Bounds on ground-state correlations in the extended Hubbard model on the simple cubic lattice at n = 1

Spin-½ electrons move on an infinite three-dimensional lattice. The bond vectors, in the lattice basis, are (1,0,0), (0,1,0), (0,0,1). Each site has six bonds.

  H = Σ_bonds [−t T_ij + V q_i q_j] + Σ_sites (U/2) q_i²,

with T_ij = Σ_σ (c†_iσ c_jσ + h.c.) and q_i = n_i − 1. Here t = 1, V = 1 and U = 6. There is n = 1 electron per site, and e is the ground-state energy per site. What can be proved about ⟨q(000)²⟩ and ⟨S(000)·S(001)⟩, with S_i the spin at i, and about other local means, in any ground state averaged over the translations and point symmetries of H? Sites are named by position, so 100 is the site at (1,0,0).

Bounds and proved ranges are rounded outwards (lower ends down, upper ends up). Percentages and ratios come from the printed numbers.

Averaging also over spin rotations and the particle–hole symmetry changes none of the means bounded here. The state's expectation values (moments) have the given density, and obey four more kinds of constraint. Minimizing and maximizing a mean over all symmetric moments that do so is a semidefinite program, whose dual certifies the range.

Positivity: ⟨O†O⟩ ≥ 0 for every O on one bond, and for all linear combinations of the following. Operators are taken from windows: those of radius 0 and 1, counted in bonds, around the sites 000 001 010 011 100 101 110 111 hold 8 and 32 sites. The largest supplies c_i; b_i. That of radius 0 supplies S_i; {n_i, n_i²}; c_i c_i; c†_i c_j; c_i c_j; q_i c_j; S_i c_j; c†_i c_j c_j; S_i S_j; S_i c_l. Here a pair i, j is a bond; l is two bonds from i; b_iσ = (2n_i,−σ − 1)c_iσ. Adjoints and all spin components are included. Positivity is also imposed for all O on the sites 000 001 010 011. These involve 229 moments and give e ≥ −1.479.

Energy: a ground state lies below every trial state. Uncorrelated sites, filled at random so as to minimize just the on-site terms, have energy 0. A Hartree–Fock state in a doubled cell (local spins up to 0.36, hardly any net spin) gives e ≤ −0.931. Separate rods holding 2/3 of the bonds, in matrix-product states of bond dimension 50, give e ≤ −0.702. So the moments' energy is held below −0.931.

Stationarity: ⟨[H, O]⟩ = 0 for every number-conserving O. A search among O of low degree gave no independent equations with no new moments.

Stability: the state is a ground state of H − μN for some chemical potential μ, so ⟨O†[H − μN, O]⟩ ≥ 0. This is imposed for linear combinations of one-site operators from the window of radius 0. Particle–hole symmetry allows μ = 0, so they may add or remove particles. For Hermitian O it is the sum rule ⟨[O, [H, O]]⟩ ≥ 0:
  O = q(000) gives 6⟨T(000,001)⟩ ≥ 0.

The table has the proved ranges as constraints are added, and then as some are weakened again.
constraints | ⟨q(000)²⟩ | ⟨S(000)·S(001)⟩ | seconds
single bonds and energy | 0.006 to 0.994 | −0.746 to 0.173 | <0.1
positivity and energy | 0.061 to 0.908 | −0.347 to 0.117 | 3
+ stationarity | 0.061 to 0.908 | −0.347 to 0.117 | 3
+ stability | 0.061 to 0.908 | −0.347 to 0.117 | 3
no energy ceiling | 0.000 to 0.998 | −0.399 to 0.250 | 3
no energy ceiling and no stability | 0.000 to 1.000 | −0.406 to 0.250 | 2
For ⟨q(000)²⟩, stationarity leaves the range as it is. With no ceiling it is 1.2 times as wide. For ⟨S(000)·S(001)⟩, stationarity leaves the range as it is. With no ceiling it is 1.4 times as wide.

With all constraints, and P_ij = c†_i↑ c†_i↓ c_j↓ c_j↑ + h.c., the proved ranges are these, beside uncertified values.
mean | bonds apart | proved range | best trial state
⟨q(000)²⟩ | 0 | 0.061 to 0.908 | 0.240
⟨T(000,001)⟩ | 1 | 0.339 to 0.752 | 0.517
⟨S(000)·S(001)⟩ | 1 | −0.347 to 0.117 | −0.155
⟨S(000)·S(011)⟩ | 2 | −0.204 to 0.210 | 0.130
⟨q(000) q(001)⟩ | 1 | −0.850 to 0.048 | −0.033
⟨q(000) q(011)⟩ | 2 | −0.155 to 0.866 | −0.001
⟨P(000,001)⟩ | 1 | −0.200 to 0.282 | 0.033

The sign of the spin correlation is left open for ⟨S(000)·S(001)⟩ and ⟨S(000)·S(011)⟩. The energy itself is known to 59% of the 0.931 gained over the uncorrelated sites: −1.479 ≤ e ≤ −0.931.